Four strictly correlated electrons in a row of two model atoms

On a continuous line, the density ρ is a sum of normalized peaks, with weights 2 for exp(−2|x|) and 2 for exp(−2|x − 3|). Pairs at distance d repel with w = 1/(d + 1). V is the least mean repulsion of any plan, a joint distribution of the four positions with density ρ.

Bounds on the repulsion are rounded outwards (lower ones down, upper ones up), but the terms of a sum to the nearest. Gaps come from the printed numbers.

Let N(x) be the mean number to the left of x. For falling, convex w, Seidl's plan is optimal (Colombo, De Pascale and Di Marino): draw t uniformly from (0, 1), and put the electrons where N(x) = t, t + 1, t + 2 and t + 3. It keeps the count in every interval as steady as whole numbers allow. Here the electrons' territories meet at x = 0.00, 1.50 and 3.00.

To bound its energy, cut t into K equal slices. Since w is convex, a pair's mean repulsion in a slice is at least w at its mean distance (Jensen), and at most the chord of w there, drawn across all distances that the positions' ranges allow (w at the least, if they are unbounded). For K = 5, with the chords from unrounded positions:
t | ranges of the positions | mean positions | repulsion ≥ | ≤
0 to 0.2 | −∞ to −0.81, 0.00 to 0.11, 1.50 to 2.22, 3.00 to 3.11 | −1.306, 0.052, 1.914, 3.055 | 0.4241 + 0.2370 + 0.1865 + 0.3494 + 0.2498 + 0.4671 ≥ 1.913 | 2.157
0.2 to 0.4 | −0.81 to −0.46, 0.11 to 0.25, 2.22 to 2.55, 3.11 to 3.26 | −0.613, 0.177, 2.403, 3.181 | 0.5587 + 0.2490 + 0.2086 + 0.3100 + 0.2498 + 0.5624 ≥ 2.138 | 2.163
0.4 to 0.6 | −0.46 to −0.26, 0.25 to 0.45, 2.55 to 2.75, 3.26 to 3.46 | −0.351, 0.345, 2.655, 3.351 | 0.5896 + 0.2496 + 0.2127 + 0.3021 + 0.2496 + 0.5896 ≥ 2.193 | 2.213
0.6 to 0.8 | −0.26 to −0.11, 0.45 to 0.78, 2.75 to 2.89, 3.46 to 3.81 | −0.181, 0.597, 2.823, 3.613 | 0.5624 + 0.2498 + 0.2086 + 0.3100 + 0.2490 + 0.5587 ≥ 2.138 | 2.163
0.8 to 1 | −0.11 to 0.00, 0.78 to 1.50, 2.89 to 3.00, 3.81 to ∞ | −0.055, 1.086, 2.948, 4.306 | 0.4671 + 0.2498 + 0.1865 + 0.3494 + 0.2370 + 0.4241 ≥ 1.913 | 2.157

Averaging over the slices, with the last upper bound standing for V in gap/V:
K | V ≥ | V ≤ | gap/V | time
1 | 2.04 | 3.53 | 72% | 0.01 s
2 | 2.04 | 2.52 | 23% | 0.01 s
5 | 2.0590 | 2.1706 | 5.4% | 0.02 s
20 | 2.0667 | 2.0808 | 0.68% | 0.07 s
100 | 2.06790 | 2.06951 | 0.078% | 0.3 s
500 | 2.068034 | 2.068249 | 0.010% | 2 s

The dual certificate is the Kantorovich potential u, whose slope at x is the leftward force from the other electrons when one is at x. With u(−∞) = 0, uncertified and from unrounded positions:
x | ρ | N(x) | the others | u′ | u
−2 | 0.037 | 0.018 | 0.0, 1.6, 3.0 | 0.19 | 0.72
−1.5 | 0.10 | 0.050 | 0.0, 1.7, 3.0 | 0.25 | 0.83
−1 | 0.27 | 0.136 | 0.1, 2.1, 3.1 | 0.33 | 0.97
−0.5 | 0.74 | 0.369 | 0.2, 2.5, 3.2 | 0.44 | 1.17
0 | 2.0 | 1.002 | −3.0, 1.5, 3.0 | 0.16 | 1.37
0.5 | 0.75 | 1.639 | −0.2, 2.8, 3.5 | −0.18 | 1.30
1 | 0.31 | 1.883 | −0.1, 2.9, 4.1 | −0.06 | 1.24
2 | 0.31 | 2.117 | −1.1, 0.1, 3.1 | 0.06 | 1.24
2.5 | 0.75 | 2.361 | −0.5, 0.2, 3.2 | 0.18 | 1.30
3 | 2.0 | 2.998 | 0.0, 1.5, 6.0 | −0.16 | 1.37
3.5 | 0.74 | 3.631 | −0.2, 0.5, 2.8 | −0.44 | 1.17
4 | 0.27 | 3.864 | −0.1, 0.9, 2.9 | −0.33 | 0.97
4.5 | 0.10 | 3.950 | 0.0, 1.3, 3.0 | −0.25 | 0.83
5 | 0.037 | 3.982 | 0.0, 1.4, 3.0 | −0.19 | 0.72

Moving the peaks, with their shapes fixed (K = 200):
centres | V ≥ | V ≤
0, 1.5 | 2.67547 | 2.67627
0, 2.25 | 2.31549 | 2.31621
0, 4.5 | 1.77432 | 1.77493
0, 6 | 1.61066 | 1.61128